Spin conditions in density-matrix bounds: HON⁺ with N–O at 2.3 Å, (7e, 7o)

The model geometry is Cs, with these bond lengths in Å: N–O 1.17; O–H 1.03. Angle: H–O–N 119°. From there N–O is set to 2.3 Å, the pieces moving rigidly. H is the Coulomb Hamiltonian of 7 electrons in the 7 natural orbitals of a ²A′ CASSCF/cc-pVDZ solution, with 4 inner orbitals (4 a′) kept full. This finite model is defined by its integrals in double precision, and its lower bounds say nothing about the continuum.

Orbitals (Cs labels; main atomic weights):
1 (a′): σ(O–H); O 2p 68%, H 1s 24%
2 (a′): σ(N–O); O 2p 65%, N 2p 33%
3 (a″): π(N–O); O 2p 53%, N 2p 47%
4 (a′): N 2p
5 (a″): π*(N–O); N 2p 53%, O 2p 47%
6 (a′): σ*(N–O); N 2p 65%, O 2p 32%
7 (a′): σ*(O–H); H 1s 64%, O 2p 18%, non-valence 11%

The determinant Φ with occupations |2221000⟩ and unpaired spins up lies at −128.9690 hartree. E is H's lowest doublet eigenvalue, in millihartree (mEh) from there, and −E will be called the correlation energy. How much does each way of imposing the spin tighten the lower bound, and can the bounds order the doublet and the quartet of this H?

Energy bounds are rounded outwards (lower ones down, upper ones up). The gaps and percentages that follow come from the printed numbers.

⟨H⟩ is linear in the one- and two-electron density matrices (the moments), so its minimum under conditions that every state obeys is a lower bound, here certified in interval arithmetic. The minimizing moments are called the optimum. With annihilators a, occupations n = a†a and their total N, ⟨B†B⟩ ≥ 0 for any linear combination B of monomials aa (D), a†a† (Q) or a†a (G). For aaa (T1) or a†aa (T2), the three-electron terms cancel in ⟨B†B + BB†⟩ ≥ 0. T2′ is ⟨B†B + CC†⟩ ≥ 0, where C is of type a†aa and B adds single annihilators to it.

Full CI (404 ²A′ functions) gives a state Ψ with the leading weights |2221000⟩ 0.315, |2201200⟩ 0.210, |2211100⟩ 0.164, |2111110⟩ 0.091, |2021020⟩ 0.054, |2121010⟩ 0.044 and occupations 1.972, 1.569, 1.132, 1.000, 0.868, 0.432, 0.028. With such a weight, Φ may lie well above the Hartree–Fock determinant, which would make relative gaps look smaller. Ψ proves E ≤ −437.89 and is numerically exact, so a lower bound's gap to that is its own slack. The lowest quartet (⁴A′, led by |2211100⟩ 0.613, |2121010⟩ 0.110) is at most −428.72 and the lowest sextet (⁶A′, led by |2111110⟩ 0.984, |0111112⟩ 0.011) is at most −397.7.

With only ⟨X(N − 7)⟩ = 0, for X = 1 or a†a, every spin is admitted. ⟨X(S_z − 1/2)⟩ = 0 admits every S ≥ 1/2. ⟨S²⟩ = 3/4 can also be put on spin-averaged moments. One can also fix ⟨S²⟩ together with any S_z of the doublet. In the top component, S_z = 1/2, which is Ψ's and has 4 ↑ and 3 ↓ electrons, ⟨S₋S₊⟩ = 3/4 − 1/2×3/2 = 0, so ⟨XS₊⟩ = 0 as well.

Lower bounds on E, with gaps over the correlation energy (– was not run):
imposed | moments | DQG | DQG+T1 | DQG+T1+T2′ | seconds | ⟨S²⟩ at DQG
no spin | 365 | −473.1 (8.0%) | −462.9 (5.7%) | −453.71 (3.6%) | 0.09/0.2/1.2 | 0.67
S², averaged | 365 | −473.1 (8.0%) | −462.8 (5.7%) | −453.70 (3.6%) | 0.08/0.2/1.2 | 0.75
S_z = 1/2 alone | 923 | −470.0 (7.3%) | −459.7 (5.0%) | – | 0.5/0.9 | 1.48
S², S_z = 1/2, S₊ | 923 | −467.6 (6.8%) | −458.1 (4.6%) | −448.02 (2.3%) | 0.5/0.8/6.4 | 0.75

The top component closes 16% of the averaged DQG gap.

With S_z = 1/2 alone, the DQG optimum breaks ⟨XS₊⟩ = 0 for X = a†₄↓a₄↑.
term of XS₊ | Ψ | that optimum
a†₁↑a†₄↓a₄↑a₁↓ | −0.001 | −0.006
a†₂↑a†₄↓a₄↑a₂↓ | −0.029 | 0.029
a†₃↑a†₄↓a₄↑a₃↓ | −0.064 | 0.050
n₄↓ − n₄↑n₄↓ | 0.183 | 0.277
a†₄↓a†₅↑a₅↓a₄↑ | −0.062 | 0.006
a†₄↓a†₆↑a₆↓a₄↑ | −0.027 | −0.019
a†₄↓a†₇↑a₇↓a₄↑ | −0.001 | 0.001
sum | −0.001 (0 before rounding) | 0.338

Even in the top component, the DQG optimum violates T1, for example on orbitals 2 [σ(N–O)], 3 [π(N–O)], 5 [π*(N–O)] and 6 [σ*(N–O)]. Take B₁ = a₅↑a₂↓a₂↑ and B₂ = a₆↑a₃↓a₂↑ (braces are anticommutators).
rounded mean of | Ψ | DQG
{B₁†, B₁} = n₂↑n₂↓n₅↑ + (1−n₂↑)(1−n₂↓)(1−n₅↑) = 1 − n₂↑ − n₂↓ − n₅↑ + n₂↑n₂↓ + n₂↑n₅↑ + n₂↓n₅↑ | 0.414 | 0.396
{B₂†, B₂} = n₂↑n₃↓n₆↑ + (1−n₂↑)(1−n₃↓)(1−n₆↑) | 0.091 | 0.008
{B₁†, B₂} = [n₂↑ + (1−n₂↑)]a†₂↓a†₅↑a₆↑a₃↓ = a†₂↓a†₅↑a₆↑a₃↓ | 0.177 | 0.125
In the last column the cross term's size exceeds the Cauchy–Schwarz limit √(0.396×0.008) = 0.056. For B = B₁ − 3B₂, ⟨B†B + BB†⟩ = 0.396 + 9×0.008 − 6×0.125 = −0.282, against 0.171 in Ψ. Alone, this 2×2 block gives E ≥ −467.4, closing 0.7% of the gap.

There too, the DQG optimum violates T2, for example on orbitals 2 [σ(N–O)], 4 [N 2p] and 6 [σ*(N–O)]. Take B₁ = a†₄↑a₂↓a₂↑ and B₂ = a†₄↓a₆↓a₂↓.
rounded mean of | Ψ | DQG
{B₁†, B₁} = n₂↑n₂↓(1−n₄↑) + (1−n₂↑)(1−n₂↓)n₄↑ = n₄↑ + n₂↑n₂↓ − n₂↑n₄↑ − n₂↓n₄↑ | 0.220 | 0.241
{B₂†, B₂} = n₂↓(1−n₄↓)n₆↓ + (1−n₂↓)n₄↓(1−n₆↓) | 0.084 | 0.024
{B₁†, B₂} = −[n₂↓ + (1−n₂↓)]a†₂↑a†₄↓a₆↓a₄↑ = −a†₂↑a†₄↓a₆↓a₄↑ | −0.132 | −0.108
In the last column the cross term's size exceeds the Cauchy–Schwarz limit √(0.241×0.024) = 0.076. For B = B₁ + 2B₂, ⟨B†B + BB†⟩ = 0.241 + 4×0.024 − 4×0.108 = −0.095, against 0.028 in Ψ. Alone, this 2×2 block gains next to nothing.

With averaged moments, the DQG optimum violates T1, for example on orbitals 4 [N 2p] and 6 [σ*(N–O)]. For B = a₆↑a₄↓a₄↑, {B†, B} = n₄↑n₄↓n₆↑ + (1−n₄↑)(1−n₄↓)(1−n₆↑) = 1 − n₄↑ − n₄↓ − n₆↑ + n₄↑n₄↓ + n₄↑n₆↑ + n₄↓n₆↑ has the rounded mean 0.000 in the averaged Ψ, but −0.024 in that optimum.

The quartet is bounded with averaged moments and ⟨S²⟩ = 15/4. With the top component's bounds and the two trial energies, that encloses its height above the doublet.
conditions | quartet ≥ | at least | at most
DQG | −468.1 | −468.1 − (−437.89) = −30.21 | −428.72 − (−467.6) = 38.88
DQG+T1 | −453.0 | −453.0 − (−437.89) = −15.11 | −428.72 − (−458.1) = 29.38
DQG+T1+T2′ | −447.30 | −447.30 − (−437.89) = −9.41 | −428.72 − (−448.02) = 19.30
No rung decides the order.